Is there a gap in a chain of 3 species with biased exchange?

Each site of an infinite chain has the states |0⟩, |1⟩, |2⟩, and H = Σhᵢ, where hᵢ acts on 2 consecutive sites as P₁ + 3P₂ + 3P₃, with orthogonal projectors on
P₁: |01⟩ − 3|10⟩
P₂: |02⟩ − 4|20⟩
P₃: |12⟩ − 2|21⟩
Bound Δ, the infimum of the positive spectrum over all finite defects and domain walls between zero-energy states.

All bounds are rounded outwards (lower ones down, upper ones up). The percentage after “at least” comes from the printed bounds, and is rounded down.

The moves conserve the counts N(1) and N(2). Up to period 3, the repeating patterns on which no term acts are 0, 1 and 2.

Upper bounds. H maps a finite defect in such patterns only to other shapes and positions of it, and any positive level among these is at least Δ (z is the Bloch phase per step, tried at ±1). A search of hundreds of defects for low levels gave these examples:
- …000 2 000… only hops, in steps of 1. On it 17H = 51 − 12z − 12z⁻¹. At z = 1 this is 27/17.
- …111 2 111… only hops, in steps of 1. On it 5H = 15 − 6z − 6z⁻¹. At z = 1 this is 3/5.
- …000 1 000… only hops, in steps of 1. On it 10H = 10 − 3z − 3z⁻¹. At z = 1 this is 2/5.

On 3 sites, h₁+h₂ splits the strings on which it acts into connected classes:
001 010 100 (and 1 more with this spectrum): [[1,−3,0], [−3,10,−3], [0,−3,9]]/10, eigenvalues 0, 7/10, 13/10
002 020 200 (and 1 more with this spectrum): [[3,−12,0], [−12,51,−12], [0,−12,48]]/17, eigenvalues 0, 39/17, 63/17
012 021 102 120 201 210: [[119,−204,−51,0,0,0], [−204,438,0,0,−120,0], [−51,0,183,−120,0,0], [0,0,−120,582,0,−204], [0,−120,0,0,497,−51], [0,0,0,−204,−51,561]]/170, eigenvalues 0, 0.899, 2.16, 2.58, 3.69, …
112 121 211 (and 1 more with this spectrum): [[3,−6,0], [−6,15,−6], [0,−6,12]]/5, eigenvalues 0, 9/5, 21/5

Lower bounds. Let εₘ be the least nonzero level of m consecutive terms with open ends. Terms more than 1 apart commute, so their products are ≥ 0, and ‖h‖ ≤ 3. Squaring the block and adding its translates, as Knabe did, then gives Δ ≥ (mεₘ − 3)/(m − 1), which no length below makes positive. Gosset and Mozgunov's weights j(m + 1 − j) on the terms give (28/27)(ε₆ − 9/28) at m = 6. A semidefinite program also finds a γ for which H² − γH splits into positive m-term pieces and positive distant products, so Δ ≥ γ.
m | largest matrix | εₘ ≥ | in the class of | Gosset–Mozgunov | unknowns in the program | γ | seconds
2 | 6 | 7/10 | 001 | none | 3 | 0.399999 | 0.03
3 | 12 | 0.5757 | 0001 | none | – | not run | 0.01
4 | 30 | 0.5145 | 00001 | none | – | not run | 0.03
5 | 90 | 0.4803 | 000001 | 0.0565 | – | not run | 0.06
6 | 210 | 0.4594 | 0000001 | 0.143 | – | not run | 0.2

A short certificate, checked exactly, is M = {h₁,h₂} + ΣᵢΣ_P aᵢ(P) g(P) Pᵢ ≥ 0, where h = Σg(P) P:
projector | g | a₁, a₂ | g − Σa
P₁ | 1 | 3/10, 3/10 | 2/5
P₂, P₃ | 3 | 3/2, 11/10 | 2/5
The anticommutators have total weight 1 at distance 1, as in H², and farther terms commute and have products ≥ 0. So the translates of M add up to at most H² − (2/5)H, and Δ ≥ 2/5. On each class of connected states on which a term acts, M is
001 010 100 (and 1 more with this spectrum): [[3,−12,9], [−12,48,−36], [9,−36,27]]/100, eigenvalues 0 (×2), 39/50
002 020 200 (and 1 more with this spectrum): eigenvalues 0, 1.31, 7.49
012 021 102 120 201 210: [[1377,−2808,−549,360,1440,0], [−2808,6378,612,0,−4800,360], [−549,612,1329,−3120,0,1440], [360,0,−3120,12570,612,−10656], [1440,−4800,0,612,8211,−2817], [0,360,1440,−10656,−2817,13923]]/1700, eigenvalues 0, 0.0851, 1.07, 2.54, 7.47, …
112 121 211 (and 1 more with this spectrum): [[33,−102,72], [−102,321,−234], [72,−234,180]]/50, characteristic polynomial x(2500x² − 26700x + 3969), eigenvalues 0, 0.151, 10.5

The certificate meets the last defect's level, so Δ = 2/5 exactly. The level ε₆ exceeds Δ by at least 14%.